LiH₃⁵⁺ as a puckered square: a lower bound from the local energy, built term by term

An electron moves around these fixed nuclei, with positions (x, y, z) in bohr:
  1: charge 3 at (0.043, 0, 0.014)
  2: charge 1 at (−0.282, 0.325, −0.198)
  3: charge 1 at (−0.282, −0.325, −0.198)
  4: charge 1 at (−0.607, 0, 0.014)
E is the ground-state energy. In atomic units, without the constant repulsion between the nuclei, H = −∇²/2 + V, where V is the sum over the nuclei of −(charge)/(distance from the nucleus). Write Δ for ∇².
A variational calculation with many Gaussians gives E ≈ −9.971 (computed). The task is to prove a lower bound without a basis set.

Terms that are alike share a coefficient, and are written as sums:
  Σ is over all the nuclei
  Σ_A is over nucleus 1
  Σ_B is over nuclei 2 and 3
  Σ_C is over nucleus 4
  Σ_K is over the pairs (1, 2) and (1, 3), 0.51 apart
  Σ_L is over the pairs (2, 4) and (3, 4), 0.51 apart
  Σ_M is over the pair (1, 4), 0.65 apart
Inside a sum, a is the electron's distance from the first nucleus and b from the second. So |∇a| = 1 and Δa = 2/a, and c = ∇a·∇b is the cosine of the angle between the directions to the two nuclei. Also r² = x² + y² + z².

The local energy of φ = exp(−S) is
  W = Hφ/φ = V + ΔS/2 − |∇S|²/2.
For any state ψ, integration by parts gives ⟨ψ|H − W|ψ⟩ = ∫|∇ψ − ψ∇φ/φ|²/2 ≥ 0, so E ≥ inf W (Barta's inequality). Here S must be finite inside the region. It may have cusps, but no kink across a surface, which would add a delta function to W. W is concave in the coefficients of S, so optimizing them is a convex problem with one constraint for each configuration, and only a few constraints are active. Adding a multiple of f to S changes W at the rate Δf/2 − ∇S·∇f. It can raise the best bound by at most its coefficient times the sum of these rates, weighted by the active constraints' Lagrange multipliers. Limits are for ε → 0⁺. Where W diverges, the constraint is that its leading coefficient is not negative, and the rates are those of that coefficient. The rates use the printed coefficients. Multipliers and optimized values are only computed. The multipliers add up to 1, apart from those where W diverges, and negligible ones are left out. “Proved” means that W ≥ the bound was verified for all configurations by interval arithmetic on boxes, with 1/r as a coordinate far away, and with each pole bounded through its coefficient. Proved bounds are rounded down, and the gaps and their percentages come from the bounds and E as printed.

Start with S = α Σ_A(a) + β Σ_B(a) + γ Σ_C(a), a product of orbitals on all the nuclei. W's poles at the nuclei must not be negative, so α ≥ 3, β ≥ 1 and γ ≥ 1. But far away all the ∇a are parallel, so |∇S|² tends to at least 36, and the best bound is only −18. S needs each cusp only near its own nucleus.

Each new term comes from a scan of simple ones, with additive constants sized from the variational calculation. Every candidate in turn is added, with all the coefficients roughly optimized, and one is picked by how close its bound comes to the computed E, with a penalty for a long formula. The other candidates shown are sampled afterwards, favouring those that gain, but leaving out any that beat it or nearly tie. Pairs of the candidates shown are tried too, though some may be skipped. A pair is kept only if it looks clearly better than those tried that include the term picked and have no tiny coefficient. The search also tries dropping a term that it added earlier. These tries are reported only when they are adopted.

Round 1. About 330 candidates are tried for a term δf, including these:
  f = Σ_K((a − b)⁴), Δf = Σ_K(8(a − b)³/a − 8(a − b)³/b + 24(1 − c)(a − b)²).
  f = ln(Σ(1/(2 + a)⁴)), for which, with m for the sum, ∇m = Σ((−4/(2 + a)⁵)∇a), Δm = Σ(20/(2 + a)⁶ − 8/(a(2 + a)⁵)) and Δf = Δm/m − |∇m|²/m².
  f = ln(10 Σ_A(exp(−1.5a)) + Σ_B(exp(−1.5a)) + Σ_C(exp(−1.5a))).
  f = ln(Σ(1/(1 + a)⁴)), for which, with m for the sum, ∇m = Σ((−4/(1 + a)⁵)∇a), Δm = Σ(20/(1 + a)⁶ − 8/(a(1 + a)⁵)) and Δf = Δm/m − |∇m|²/m².
With all the coefficients optimized again:
  f | best δ | bound
  Σ_K((a − b)⁴) | −0.93 | −13.17
  ln(Σ(1/(2 + a)⁴)) | −1.5 | −10.99
  ln(10 Σ_A(exp(−1.5a)) + Σ_B(exp(−1.5a)) + Σ_C(exp(−1.5a))) | −4.4 | −10.27
  ln(Σ(1/(1 + a)⁴)) | −0.49 | −11.10
Keep ln(10 Σ_A(exp(−1.5a)) + Σ_B(exp(−1.5a)) + Σ_C(exp(−1.5a))), so that S = α Σ_A(a) + β Σ_B(a) + γ Σ_C(a) + δ ln(10 Σ_A(exp(−1.5a)) + Σ_B(exp(−1.5a)) + Σ_C(exp(−1.5a))).
With δ = −4.35, γ = 0.02, β = 0.06 and α = −2.67, E ≥ −10.28 is proved, which leaves a gap of 0.31 to the computed E.
At the optimum, the active constraints are:
  (1) (−0.039, 0, 0.244), 0.24 from nucleus 1: multiplier 0.57
  (2) (−0.19, 0.45, −0.21), 0.16 from nucleus 2: multiplier 0.3
  (3) (−0.04, 0, −0.33), 0.35 from nucleus 1: multiplier 0.13

Round 2. About 320 candidates are tried for a term ηf, including these:
  f = Σ_K(ln(0.5 + ab)), Δf = Σ_K(2a/(b(0.5 + ab)) + 2b/(a(0.5 + ab)) + 2c/(0.5 + ab) − a²/(0.5 + ab)² − b²/(0.5 + ab)² − 2abc/(0.5 + ab)²).
  f = Σ_L(a/(1 + b)), Δf = Σ_L(2/(a(1 + b)) − 2a/(b(1 + b)²) − 2c/(1 + b)² + 2a/(1 + b)³).
  f = ln(Σ_A(exp(−6a)) + 0.03 Σ_B(exp(−6a)) + Σ_C(exp(−6a))).
  f = Σ_K(ln(a + b)), Δf = Σ_K(2/(a(a + b)) + 2/(b(a + b)) − 2(1 + c)/(a + b)²).
  f = Σ_M(a/(0.5 + b)), Δf = Σ_M(2/(a(0.5 + b)) − 2a/(b(0.5 + b)²) − 2c/(0.5 + b)² + 2a/(0.5 + b)³).
  f = ln(2 Σ_A(exp(−3a)) + Σ_B(exp(−3a)) + Σ_C(exp(−3a))).
With all the coefficients optimized again:
  f | rates at (1), (2), (3) | weighted sum | best η | bound
  Σ_K(ln(0.5 + ab)) | 1.2, 0.99, 0.97 | 1.1 | 0.12 | −10.17
  Σ_L(a/(1 + b)) | −1.4, 1.0, 1.3 | −0.33 | −0.14 | −10.23
  ln(Σ_A(exp(−6a)) + 0.03 Σ_B(exp(−6a)) + Σ_C(exp(−6a))) | −1.4, 7.4, 3.8 | 1.9 | 0.013 | −10.25
  Σ_K(ln(a + b)) | −4.2, −2.9, −0.76 | −3.4 | −0.047 | −10.13
  Σ_M(a/(0.5 + b)) | 0.70, −0.65, 0.047 | 0.21 | 0.060 | −10.26
  ln(2 Σ_A(exp(−3a)) + Σ_B(exp(−3a)) + Σ_C(exp(−3a))) | 0.11, −2.6, 1.0 | −0.59 | −0.14 | −10.24
Keep Σ_K(ln(a + b)), so that S = α Σ_A(a) + β Σ_B(a) + γ Σ_C(a) + δ ln(10 Σ_A(exp(−1.5a)) + Σ_B(exp(−1.5a)) + Σ_C(exp(−1.5a))) + η Σ_K(ln(a + b)).
With η = −0.05, δ = −4.3, γ = 0.002, β = 0.145 and α = −2.503, E ≥ −10.136 is proved, which leaves a gap of 0.17.
At the optimum, the active constraints are:
  (1) (−0.19, 0.51, −0.18), 0.21 from nucleus 2: multiplier 0.42
  (2) (−0.12, 0, 0.34), 0.36 from nucleus 1: multiplier 0.41
  (3) (−0.11, 0.13, −0.09), 0.23 from nucleus 1: multiplier 0.17
  (4) (0.043 + ε, 0, 0.014), on nucleus 1: εW → α − 1.33δ + 3.95η − 3 (to three digits), multiplier 0.52

Round 3. About 320 candidates are tried for a term ζf, including these:
  f = ln(0.5 Σ_A(exp(−1.5a)) + Σ_B(exp(−1.5a)) + Σ_C(exp(−1.5a))).
  f = ln(2 Σ_A(exp(−3a)) + Σ_B(exp(−3a)) + Σ_C(exp(−3a))).
  f = ln(Σ(exp(−4a))), for which, with m for the sum, ∇m = Σ((−4 exp(−4a))∇a), Δm = Σ((16 − 8/a) exp(−4a)) and Δf = Δm/m − |∇m|²/m².
  f = ln(Σ_A(exp(−2.5a)) + Σ_B(exp(−2.5a)) + 0.5 Σ_C(exp(−2.5a))).
With all the coefficients optimized again:
  f | rates at (1), (2), (3), (4) | weighted sum | best ζ | bound
  ln(0.5 Σ_A(exp(−1.5a)) + Σ_B(exp(−1.5a)) + Σ_C(exp(−1.5a))) | 0.26, 1.3, −3.8, −0.41 | −0.22 | −0.26 | −10.103
  ln(2 Σ_A(exp(−3a)) + Σ_B(exp(−3a)) + Σ_C(exp(−3a))) | 0.69, 3.2, −4.9, −2.3 | −0.43 | −0.21 | −10.073
  ln(Σ(exp(−4a))) | −2.0, 5.1, −5.3, −3.0 | −1.2 | −0.072 | −10.088
  ln(Σ_A(exp(−2.5a)) + Σ_B(exp(−2.5a)) + 0.5 Σ_C(exp(−2.5a))) | −0.26, 2.8, −5.0, −1.5 | −0.59 | −0.13 | −10.081
Keep ln(2 Σ_A(exp(−3a)) + Σ_B(exp(−3a)) + Σ_C(exp(−3a))), so that S = α Σ_A(a) + β Σ_B(a) + γ Σ_C(a) + δ ln(10 Σ_A(exp(−1.5a)) + Σ_B(exp(−1.5a)) + Σ_C(exp(−1.5a))) + η Σ_K(ln(a + b)) + ζ ln(2 Σ_A(exp(−3a)) + Σ_B(exp(−3a)) + Σ_C(exp(−3a))).
With ζ = −0.2, η = −0.046, δ = −2.6, γ = 0.08, β = 0.181 and α = −0.73, E ≥ −10.078 is proved, which leaves a gap of 0.11.
At the optimum, the active constraints are:
  (1) (−0.13, 0.12, 0.34), 0.39 from nucleus 1: multiplier 0.3
  (2) (−0.43, 0.5, −0.22), 0.23 from nucleus 2: multiplier 0.29
  (3) (−0.11, 0.13, −0.12), 0.24 from nucleus 1: multiplier 0.26
  (4) (0.21, 0, 0.13), 0.20 from nucleus 1: multiplier 0.15
  (5) (0.043 + ε, 0, 0.014), on nucleus 1: εW → α − 1.33δ + 3.95η − 2.33ζ − 3 (to three digits), multiplier 0.19

Round 4. About 270 candidates are tried for a term κf, including these:
  f = Σ_M(ln(a + b)), Δf = Σ_M(2/(a(a + b)) + 2/(b(a + b)) − 2(1 + c)/(a + b)²).
  f = Σ_M((a − b)⁴), Δf = Σ_M(8(a − b)³/a − 8(a − b)³/b + 24(1 − c)(a − b)²).
  f = Σ_L((a − b)³), Δf = Σ_L(−6a²/b + 30a + 6b²/a − 30b − 12ac + 12bc).
  f = Σ_C(a²/(1 + a)), Δf = Σ_C(6/(1 + a) − 6a/(1 + a)² + 2a²/(1 + a)³).
  f = Σ_A(ln(0.5 + a²)), Δf = Σ_A(6/(0.5 + a²) − 4a²/(0.5 + a²)²).
With all the coefficients optimized again:
  f | rates at (1), (2), (3), (4), (5) | weighted sum | best κ | bound
  Σ_M(ln(a + b)) | −1.8, −3.2, 4.1, −3.0, 1.5 | −0.57 | −0.021 | −10.067
  Σ_M((a − b)⁴) | 0.44, 0.10, 1.3, −2.7, −1.1 | −0.12 | no gain (meaning under about 1% of what is left to gain)
  Σ_L((a − b)³) | 0.14, −0.52, −0.39, −0.33, 0 | −0.26 | −0.014 | −10.071
  Σ_C(a²/(1 + a)) | 0.39, −0.20, 1.4, −1.5, 0 | 0.20 | 0.15 | −10.051
  Σ_A(ln(0.5 + a²)) | −0.12, −3.3, 3.2, 2.3, 0 | 0.18 | no gain
Keep Σ_C(a²/(1 + a)), so that S = α Σ_A(a) + β Σ_B(a) + γ Σ_C(a) + δ ln(10 Σ_A(exp(−1.5a)) + Σ_B(exp(−1.5a)) + Σ_C(exp(−1.5a))) + η Σ_K(ln(a + b)) + ζ ln(2 Σ_A(exp(−3a)) + Σ_B(exp(−3a)) + Σ_C(exp(−3a))) + κ Σ_C(a²/(1 + a)).
With κ = 0.15, ζ = −0.2, η = −0.05, δ = −2.6, γ = −0.03, β = 0.192 and α = −0.713, E ≥ −10.054 is proved, which leaves a gap of 0.083.

So far, S = −0.713 Σ_A(a) + 0.192 Σ_B(a) − 0.03 Σ_C(a) − 2.6 ln(10 Σ_A(exp(−1.5a)) + Σ_B(exp(−1.5a)) + Σ_C(exp(−1.5a))) − 0.05 Σ_K(ln(a + b)) − 0.2 ln(2 Σ_A(exp(−3a)) + Σ_B(exp(−3a)) + Σ_C(exp(−3a))) + 0.15 Σ_C(a²/(1 + a))
gives E ≥ −10.054. The gap is 0.83% of the binding energy, −E.

The search went further. Those steps are left out, as each gained little or was not proved, but they did lead to a better bound. The best one proved is E ≥ −10.042, which leaves a gap of 0.071, and comes from
  S = −0.774 Σ_A(a) + 0.185 Σ_B(a) − 0.044 Σ_C(a) − 2.65 ln(10 Σ_A(exp(−1.5a)) + Σ_B(exp(−1.5a)) + Σ_C(exp(−1.5a))) − 0.049 Σ_K(ln(a + b)) − 0.2 ln(2 Σ_A(exp(−3a)) + Σ_B(exp(−3a)) + Σ_C(exp(−3a))) + 0.18 Σ_C(a²/(1 + a)) + 0.0003 Σ_A(1/(0.05 + a²)).